Exactly solvable pieces for the spin-3/2 Heisenberg model on a modulated body-centred cubic lattice, J = (−1/2, 1/2, 1, 1/2)

Spins 3/2 sit on an infinite body-centred cubic lattice with a periodic pattern of couplings. Its 3D cell has two sites (A1, A2), and A2(1,1,0) is A2 shifted by (1,1,0) cells. Each cell's eight bonds form four classes of equivalent bonds:
class 1, J₁ = −1/2: A1–A2, A1–A2(1,1,0) (making chains)
class 2, J₂ = 1/2: A1–A1(1,0,0), A2–A2(0,1,0) (making chains)
class 3, J₃ = 1: A1–A2(0,0,1), A1–A2(1,1,1) (making chains)
class 4, J₄ = 1/2: A1–A1(0,1,0), A2–A2(1,0,0) (making chains)
At these couplings classes 2 and 4 are also equivalent to each other, but only symmetries that keep each class are used.
H = Σ J Sᵢ·Sⱼ counts each bond once, with ħ = 1. Bound the ground-state energy per site, e.

Decimal bounds are rounded outwards (lower ones down, upper ones up). Gaps and percentages come from the printed numbers.

Let cₖ be the mean of ⟨S·S⟩ over class k. The classes have 1, 1, 1 and 1 bonds per site, so e = −(1/2)c₁ + (1/2)c₂ + c₃ + (1/2)c₄. An operator inequality on a small piece, averaged over its symmetry copies, constrains c₁, c₂, c₃ and c₄ in any state. Minimizing e under such constraints gives a lower bound. A piece's sites are numbered as listed, and a sum of spins shares its letter with its quantum number.

Single bonds allow −15/4 ≤ c₁, c₂, c₃, c₄ ≤ 9/4, so e ≥ −69/8, with the optimum c = (9/4, −15/4, −15/4, −15/4).

Stars.
(a) On the four-arm star {A1, A1(1,0,0), A1(−1,0,0), A2(0,0,1), A2(1,1,1)}, K = S₂+S₃+S₄+S₅ and T = S₁+K give S₁·K = (1/2)T(T+1) − (1/2)K(K+1) − 15/8, with minimum −21/2 at (K, T) = (6, 9/2) (next −9 at (5, 7/2), then −15/2 at (4, 5/2)). Its bonds 1–2, 1–3 (class 2) and 1–4, 1–5 (class 3) give 2c₂ + 2c₃ ≥ −21/2, which the last optimum's −15 violates.
(b) The four-arm star {A1, A1(0,1,0), A1(0,−1,0), A2(0,0,1), A2(1,1,1)} has the levels of (a). Its bonds 1–4, 1–5 (class 3) and 1–2, 1–3 (class 4) give 2c₃ + 2c₄ ≥ −21/2, which the last optimum's −15 violates.
By c₁ ≤ 9/4, (a) and (b), e = (1/2)(−c₁) + (1/4)(2c₂ + 2c₃) + (1/4)(2c₃ + 2c₄) ≥ −9/8 − 21/8 − 21/8 = −51/8, now at c = (9/4, −9/4, −3, −9/4).

Complete multipartite pieces.
(c) On the complete bipartite graph of 2 + 4 sites {A1, A2(1,0,1), A1(1,0,0), A1(0,−1,0), A2(0,0,1), A2(1,1,1)}, K = S₁+S₂, L = S₃+S₄+S₅+S₆ and T = K+L give K·L = (1/2)T(T+1) − (1/2)L(L+1) − (1/2)K(K+1), with minimum −21 at (K, L, T) = (3, 6, 3) (next −18 at (3, 5, 2)). Its bonds 1–3, 2–6 (class 2), 1–5, 1–6, 2–3, 2–4 (class 3) and 1–4, 2–5 (class 4) give 2c₂ + 4c₃ + 2c₄ ≥ −21, which the last optimum's −21 just meets.
They gain nothing, as c = (9/4, −9/4, −3, −9/4) still satisfies all 16 inequalities kept for these pieces. The others aren't listed here.

Trial states give upper bounds.
Put the whole cell up, reversing with each step along the first, second or third axis. Then 0 of 2, 2 of 2, 2 of 2 and 2 of 2 bonds are antiparallel, so c = (9/4, −9/4, −9/4, −9/4) and e ≤ −45/8 = −5.625.
On each antiparallel bond, with i up and j down, now apply exp(−2iθ SˣᵢSʸⱼ), and write s = sin θ, u = cos θ. These gates commute, and a partner of spin S shortens a site's mean spin by u^(2S). Summing 2S over a site's partners gives m = 18. With g = uᵐ⁻¹, a gated bond's ⟨S·S⟩ is multiplied by gᵢgⱼ + s(gᵢ + gⱼ), and any other's by u^(2S) for each partner that its ends don't share:
  c₁ = (9/4)u³⁶
  c₂ = −(9/4)u³⁴ − (9/2)su¹⁷
  c₃ = −(9/4)u³⁴ − (9/2)su¹⁷
  c₄ = −(9/4)u³⁴ − (9/2)su¹⁷
At s = 0.05, c ≈ (2.1509, −2.3765, −2.3765, −2.3765) and e ≤ −5.8284.

Each row keeps the pieces above it, except in the last column. Gaps run from the exact fractions above to the −5.8284 of the gated state, relative to its magnitude.
pieces added | inequalities kept for these pieces (the strongest for each left side) | e ≥ | gap | e ≥ from these and single bonds
single bonds | 8 | −8.6250 | 48% | −8.6250
stars | 39 | −6.3750 | 9.4% | −6.3750
complete multipartite pieces | 16 | −6.3750 | 9.4% | −6.3750
The last column also rests on:
  for complete multipartite pieces, e = (1/2)(−c₁) + (1/4)(2c₂ + 4c₃ + 2c₄) ≥ −9/8 − 21/4 = −51/8
Of the inequalities kept in all rows together, 52 aren't printed above, as no bound in the table needs them.

So −6.3750 ≤ e ≤ −5.8284. The gated state leaves slack 0.0991 in c₁ ≤ 9/4, 0.9940 in (a) and 0.9940 in (b). Multiplied by 1/2, 1/4 and 1/4, that is 9%, 45% and 45% of the gap of 0.5466 (99% in all, owing to rounding). With e ≤ −5.8284, the inequalities above force c₁ ≥ 1.156; c₂ ≤ −0.406; c₃ ≤ −0.953; c₄ ≤ −0.406.

Varying J₂ alone also uses:
  2c₂ + c₃ ≥ −33/4, from equal weights on the three-arm star {A1, A1(1,0,0), A1(−1,0,0), A2(0,0,1)}
  2c₃ + c₄ ≥ −33/4, from equal weights on the three-arm star {A1, A1(0,1,0), A2(0,0,1), A2(1,1,1)}
  2c₂ + 2c₄ ≥ −21/2, from equal weights on the four-arm star {A1, A1(1,0,0), A1(−1,0,0), A1(0,1,0), A1(0,−1,0)}
  2c₂ + 2c₃ + 2c₄ ≥ −15, from equal weights on the six-arm star {A1, A1(1,0,0), A1(−1,0,0), A1(0,1,0), A1(0,−1,0), A2(0,0,1), A2(1,1,1)}
The bound is then a broken line:
J₂ | optimal c | e ≥
0 to 1 | (9/4, −9/4, −3, −9/4) | −21/4 − (9/4)J₂
1 to 2 | (9/4, −3, −9/4, −9/4) | −9/2 − 3J₂